Bounds on ground-state correlations in the Hubbard model on the diamond lattice at n = 1/4

Spin-½ electrons move on an infinite three-dimensional lattice with sites A and B in each cell. Each cell's bonds, with the far end's cell offset in brackets, are A–B, B–A(1,0,0), B–A(0,1,0), B–A(0,0,1). Each site has four bonds.

  H = −Σ_bonds t T_ij + Σ_sites U d_i,

with T_ij = Σ_σ (c†_iσ c_jσ + h.c.), n_i = n_i↑ + n_i↓ and d_i = n_i↑ n_i↓. Here t = 1 and U = 5. There are n = 1/4 electrons per site, or 1/2 per cell, and e is the ground-state energy per site. What can be proved about ⟨d(A000)⟩ and ⟨S(A000)·S(B000)⟩, with S_i the spin at i, and about other local means, in any ground state averaged over the translations and point symmetries of H? Sites are named by position, so B100 is site B of cell (1,0,0).

Bounds and proved ranges are rounded outwards (lower ends down, upper ends up), and a tiny safety margin can shift even round values. Percentages and ratios come from the printed numbers.

Averaging also over spin rotations changes none of the means bounded here. The state's expectation values (moments) have the given density, and obey four more kinds of constraint. Minimizing and maximizing a mean over all symmetric moments that do so is a semidefinite program, whose dual certifies the range.

Positivity: ⟨O†O⟩ ≥ 0 for every O on one bond, and for all linear combinations of the following. Operators are taken from windows: those of radius 0 to 2, counted in bonds, around the sites A000 B000 A001 hold 3, 11 and 33 sites. The largest supplies c_i; b_i. That of radius 1 supplies S_i; {n_i, n_i²}; c_i c_i; c†_i c_j; c_i c_j; ñ_i c_j; S_i c_j; c†_i c_j c_j; S_i S_j. Here a pair i, j is a bond; ñ_i = n_i − 1; b_iσ = (2n_i,−σ − 1)c_iσ. Adjoints and all spin components are included. Positivity is also imposed for all O on the sites A000 B000 A001 A010. These involve 689 moments and give e ≥ −0.7562.

Energy: a ground state lies below every trial state. Uncorrelated sites, filled at random so as to minimize just the on-site terms, have energy 0. A Hartree–Fock state with no appreciable local spins and about equal densities on all sites gives e ≤ −0.6656. Separate rods holding 3/4 of the bonds, in matrix-product states of bond dimension 50, give e ≤ −0.5924. So the moments' energy is held below −0.6656.

Stationarity: ⟨[H, O]⟩ = 0 for every number-conserving O. A search among O of low degree gave 14 independent equations with no new moments, raising the bound to −0.7560. An example follows. We write P_ij = c†_i↑ c†_i↓ c_j↓ c_j↑ + h.c., X_ij = Σ_σ (c†_iσ c_jσ + h.c.) n_i,−σ, Y_ij = Σ_σ (c†_iσ c_jσ + h.c.)(n_i,−σ − n_j,−σ)², S_ij = ½ c†_i σ c_j + h.c. (σ being the Pauli matrices) and R_kij = c†_k↑ c†_k↓ (c_i↓ c_j↑ + c_j↓ c_i↑) + h.c.
O = Σ_σ n_i,−σ c†_iσ c_jσ − h.c., with i = B000, j = A000, gives after merging equivalent terms
  4⟨d(A000)⟩ − ⟨n(A000) n(B000)⟩ + 4⟨S(A000)·S(B000)⟩ + 2⟨P(A000,B000)⟩ + 2.5⟨Y(A000,B000)⟩ + 3⟨X(A000,A001)⟩ − 1.5⟨n(B000) T(A000,A001)⟩ + 6⟨S(B000)·S(A000,A001)⟩ + 3⟨R(B000,A000,A001)⟩ = 0.
Without stationarity, the moments found at the lowest and highest ⟨d(A000)⟩ make it −0.13 and 0.38.

Stability: the state is a ground state of H − μN for some chemical potential μ, so ⟨O†[H − μN, O]⟩ ≥ 0. This is imposed for linear combinations of one-site operators from the window of radius 1. Since μ is unknown, they have to conserve N. For Hermitian O it is the sum rule ⟨[O, [H, O]]⟩ ≥ 0:
  O = d(A000) gives 4⟨X(A000,B000)⟩ ≥ 0;
  O = n(A000) gives 4⟨T(A000,B000)⟩ ≥ 0.

The table has the proved ranges as constraints are added, and then as some are weakened again.
constraints | ⟨d(A000)⟩ | ⟨S(A000)·S(B000)⟩ | seconds
single bonds and energy | 0.0000 to 0.0665 | −0.152 to 0.021 | <0.1
positivity and energy | 0.0000 to 0.0245 | −0.040 to 0.019 | 8
+ stationarity | 0.0000 to 0.0174 | −0.039 to 0.019 | 8
+ stability | 0.0000 to 0.0174 | −0.039 to 0.019 | 9
no energy ceiling | 0.0000 to 0.1251 | −0.083 to 0.063 | 6
no energy ceiling and no stability | 0.0000 to 0.1251 | −0.083 to 0.063 | 7
For ⟨d(A000)⟩, stationarity narrows the range by 29%. With no ceiling it is 7.2 times as wide. For ⟨S(A000)·S(B000)⟩, stationarity narrows the range by 1.7%. With no ceiling it is 2.5 times as wide.

With all constraints, the proved ranges are these, beside uncertified values.
mean | bonds apart | proved range | best trial state
⟨d(A000)⟩ | 0 | 0.0000 to 0.0174 | 0.0156
⟨T(A000,B000)⟩ | 1 | 0.332 to 0.391 | 0.372
⟨T(A000,A001)⟩ | 2 | 0.128 to 0.271 | 0.210
⟨S(A000)·S(B000)⟩ | 1 | −0.039 to 0.019 | −0.013
⟨S(A000)·S(A001)⟩ | 2 | −0.041 to 0.031 | −0.004
⟨n(A000) n(B000)⟩ | 1 | 0.001 to 0.106 | 0.045
⟨n(A000) n(A001)⟩ | 2 | 0.019 to 0.150 | 0.057
⟨P(A000,B000)⟩ | 1 | −0.018 to 0.030 | 0.017

The sign of the spin correlation is left open for ⟨S(A000)·S(B000)⟩ and ⟨S(A000)·S(A001)⟩. The energy itself is known to 14% of the 0.6656 gained over the uncorrelated sites: −0.7560 ≤ e ≤ −0.6656.